Spin conditions in density-matrix bounds: CNP, (6e, 6o)

The model geometry, chosen for the triplet, is linear, with these bond lengths in Å: C–N 1.19; P–N 1.67. H is the Coulomb Hamiltonian of 6 electrons in the 6 natural orbitals of a CASSCF/cc-pVDZ solution, averaged equally over ³A₂ and ¹A₂, with 11 inner orbitals (9 a₁, 1 b₁, 1 b₂) kept full. This finite model is defined by its integrals in double precision, and its lower bounds say nothing about the continuum.

Orbitals (C2v labels; main atomic weights):
1 (b₁), 2 (b₂): π(C–N, P–N); N 2p 67%, C 2p 26%
3 (b₁), 4 (b₂): P 3pπ
5 (b₁), 6 (b₂): π*(C–N); C 2p 61%, N 2p 31%

The determinant Φ with occupations |221100⟩ and unpaired spins up lies at −433.0010 hartree. E is H's lowest triplet eigenvalue, in millihartree (mEh) from there, and −E will be called the correlation energy. How much does each way of imposing the spin tighten the lower bound, and can the bounds order the triplet and the singlet of this H?

Energy bounds are rounded outwards (lower ones down, upper ones up). The gaps and percentages that follow come from the printed numbers.

⟨H⟩ is linear in the one- and two-electron density matrices (the moments), so its minimum under conditions that every state obeys is a lower bound, here certified in interval arithmetic. The minimizing moments are called the optimum. With annihilators a, occupations n = a†a and their total N, ⟨B†B⟩ ≥ 0 for any linear combination B of monomials aa (D), a†a† (Q) or a†a (G). For aaa (T1) or a†aa (T2), the three-electron terms cancel in ⟨B†B + BB†⟩ ≥ 0. T2′ is ⟨B†B + CC†⟩ ≥ 0, where C is of type a†aa and B adds single annihilators to it.

Full CI (99 ³A₂ functions) gives a state Ψ with the leading weights |221100⟩ 0.947, |111111⟩ 0.017, |021120⟩ 0.011, |201102⟩ 0.011, |121110⟩ 0.0025, |211101⟩ 0.0025 and occupations 1.952, 1.952, 0.999, 0.999, 0.049, 0.049. Ψ proves E ≤ −68.909 and is numerically exact, so a lower bound's gap to that is its own slack. The lowest singlet (¹A₁, led by |220200⟩ 0.474, |222000⟩ 0.474) is at most −27.053, the lowest quintet (⁵A₂, led by |211101⟩ 0.487, |121110⟩ 0.487) is at most 291.1 and the lowest septet (⁷A₂, led by |111111⟩ 1.00) is at most 673.6.

With only ⟨X(N − 6)⟩ = 0, for X = 1 or a†a, every spin is admitted. ⟨X(S_z − 1)⟩ = 0 admits every S ≥ 1. ⟨S²⟩ = 2 on spin-averaged moments admits mixtures, such as 2/3 singlet and 1/3 quintet (2/3×0 + 1/3×6 = 2). Those trial states give 2/3×(−27.053) + 1/3×291.1 ≈ 79.0, which is above E, so this mixture does no harm. One can also fix ⟨S²⟩ together with any S_z of the triplet. In the top component, S_z = 1, which is Ψ's and has 4 ↑ and 2 ↓ electrons, ⟨S₋S₊⟩ = 2 − 1×2 = 0, so ⟨XS₊⟩ = 0 as well.

Lower bounds on E, with gaps over the correlation energy:
imposed | moments | DQG | DQG+T1 | DQG+T1+T2′ | seconds | ⟨S²⟩ at DQG
no spin | 201 | −82.37 (20%) | −75.29 (9.3%) | −70.138 (1.8%) | 0.06/0.1/0.6 | 1.79
S², averaged | 201 | −80.56 (17%) | −74.02 (7.4%) | −70.136 (1.8%) | 0.05/0.08/0.5 | 2.00
S_z = 1 alone | 498 | −71.63 (3.9%) | −70.453 (2.2%) | −69.348 (0.64%) | 0.2/0.5/2.4 | 2.00
S², S_z = 0 | 498 | −79.13 (15%) | −72.99 (5.9%) | −69.962 (1.5%) | 0.1/0.3/2.3 | 2.00
S², S_z = 1, S₊ | 498 | −71.57 (3.9%) | −70.435 (2.2%) | −69.335 (0.62%) | 0.3/0.5/2.3 | 2.00

The top component closes 77% of the averaged DQG gap.

Even in the top component, the DQG optimum violates T1, for example on orbitals 1, 2 [π(C–N, P–N)] and 5, 6 [π*(C–N)]. Take B₁ = a₅↓a₂↓a₂↑, B₂ = a₆↓a₂↑a₁↓ and B₃ = a₆↓a₂↓a₁↑ (braces are anticommutators).
rounded mean of | Ψ | DQG
{B₁†, B₁} = n₂↑n₂↓n₅↓ + (1−n₂↑)(1−n₂↓)(1−n₅↓) = 1 − n₂↑ − n₂↓ − n₅↓ + n₂↑n₂↓ + n₂↑n₅↓ + n₂↓n₅↓ | 0.0244 | 0.0260
{B₂†, B₂} = n₁↓n₂↑n₆↓ + (1−n₁↓)(1−n₂↑)(1−n₆↓) | 0.0126 | 0.0140
{B₃†, B₃} = n₁↑n₂↓n₆↓ + (1−n₁↑)(1−n₂↓)(1−n₆↓) | 0.0009 | 0.0015
{B₁†, B₂} = −[n₂↑ + (1−n₂↑)]a†₂↓a†₅↓a₆↓a₁↓ = −a†₂↓a†₅↓a₆↓a₁↓ | 0.0172 | 0.0193
{B₁†, B₃} = [n₂↓ + (1−n₂↓)]a†₂↑a†₅↓a₆↓a₁↑ = a†₂↑a†₅↓a₆↓a₁↑ | −0.0041 | −0.0053
{B₂†, B₃} = [n₆↓ + (1−n₆↓)]a†₁↓a†₂↑a₂↓a₁↑ = a†₁↓a†₂↑a₂↓a₁↑ | −0.0028 | −0.0028
For B = B₁ − B₂ + B₃, the last column gives ⟨B†B + BB†⟩ = 0.0260 + 0.0140 + 0.0015 − 2×0.0193 − 2×0.0053 + 2×0.0028 = −0.0021, against 0.0009 in Ψ. Alone, this 3×3 block gains next to nothing.

There too, the DQG optimum violates T2, for example on orbitals 1, 2 [π(C–N, P–N)], 3 [P 3pπ] and 5, 6 [π*(C–N)]. Take B₁ = a†₃↑a₅↓a₃↓, B₂ = a†₂↑a₆↓a₃↓, B₃ = a†₁↑a₅↓a₃↓ and B₄ = a†₅↑a₃↓a₁↓.
rounded mean of | Ψ | DQG
{B₁†, B₁} = (1−n₃↑)n₃↓n₅↓ + n₃↑(1−n₃↓)(1−n₅↓) = n₃↑ − n₃↑n₃↓ − n₃↑n₅↓ + n₃↓n₅↓ | 0.97231 | 0.96869
{B₂†, B₂} = (1−n₂↑)n₃↓n₆↓ + n₂↑(1−n₃↓)(1−n₆↓) | 0.96482 | 0.96198
{B₃†, B₃} = (1−n₁↑)n₃↓n₅↓ + n₁↑(1−n₃↓)(1−n₅↓) | 0.96476 | 0.96179
{B₄†, B₄} = n₁↓n₃↓(1−n₅↑) + (1−n₁↓)(1−n₃↓)n₅↑ | 0.01368 | 0.01456
{B₁†, B₂} = −[n₃↓ + (1−n₃↓)]a†₂↑a†₅↓a₆↓a₃↑ = −a†₂↑a†₅↓a₆↓a₃↑ | 0.00139 | 0.00171
{B₁†, B₃} = −[n₃↓n₅↓ − (1−n₃↓)(1−n₅↓)]a†₁↑a₃↑ = (1 − n₃↓ − n₅↓)a†₁↑a₃↑ | −0.00299 | −0.00336
{B₁†, B₄} = −[n₃↓ + (1−n₃↓)]a†₅↑a†₅↓a₃↑a₁↓ = −a†₅↑a†₅↓a₃↑a₁↓ | −0.03453 | −0.03536
{B₂†, B₃} = −[n₃↓ + (1−n₃↓)]a†₁↑a†₆↓a₅↓a₂↑ = −a†₁↑a†₆↓a₅↓a₂↑ | 0.00413 | 0.00525
{B₂†, B₄} = −[n₃↓ + (1−n₃↓)]a†₅↑a†₆↓a₂↑a₁↓ = −a†₅↑a†₆↓a₂↑a₁↓ | −0.01963 | −0.02315
{B₃†, B₄} = [n₃↓ + (1−n₃↓)]a†₅↑a†₅↓a₁↓a₁↑ = a†₅↑a†₅↓a₁↓a₁↑ | −0.10536 | −0.11094
For B = 2B₁ + B₂ + 6B₃ + 51B₄, the last column gives ⟨B†B + BB†⟩ = 4×0.96869 + 0.96198 + 36×0.96179 + 2601×0.01456 + 4×0.00171 − 24×0.00336 − 204×0.03536 + 12×0.00525 − 102×0.02315 − 612×0.11094 = −0.14908, against 1.62376 in Ψ. Alone, this 4×4 block gains next to nothing.

With averaged moments, the DQG optimum violates T1, for example on orbitals 1, 2 [π(C–N, P–N)] and 5, 6 [π*(C–N)]. Take B₁ = a₆↑a₅↑a₂↓ and B₂ = a₅↓a₅↑a₁↑.
rounded mean of | averaged Ψ | DQG
{B₁†, B₁} = n₂↓n₅↑n₆↑ + (1−n₂↓)(1−n₅↑)(1−n₆↑) = 1 − n₂↓ − n₅↑ − n₆↑ + n₂↓n₅↑ + n₂↓n₆↑ + n₅↑n₆↑ | 0.0072 | 0.0043
{B₂†, B₂} = n₁↑n₅↑n₅↓ + (1−n₁↑)(1−n₅↑)(1−n₅↓) | 0.0019 | 0.0005
{B₁†, B₂} = [n₅↑ + (1−n₅↑)]a†₂↓a†₆↑a₅↓a₁↑ = a†₂↓a†₆↑a₅↓a₁↑ | 0.0015 | 0.0055
In the last column the cross term's size exceeds the Cauchy–Schwarz limit √(0.0043×0.0005) = 0.0015. For B = B₁ − B₂, ⟨B†B + BB†⟩ = 0.0043 + 0.0005 − 2×0.0055 = −0.0062, against 0.0061 in the averaged Ψ.

The singlet is bounded with averaged moments and ⟨S²⟩ = 0. With the top component's bounds and the two trial energies, that encloses its height above the triplet.
conditions | singlet ≥ | at least | at most
DQG | −43.73 | −43.73 − (−68.909) = 25.179 | −27.053 − (−71.57) = 44.517
DQG+T1 | −34.15 | −34.15 − (−68.909) = 34.759 | −27.053 − (−70.435) = 43.382
DQG+T1+T2′ | −28.698 | −28.698 − (−68.909) = 40.211 | −27.053 − (−69.335) = 42.282
DQG proves that the triplet is the lower of the two in these orbitals, and the last rung pins the splitting to a width of 2.071, or 4.9% of the trial energies' difference.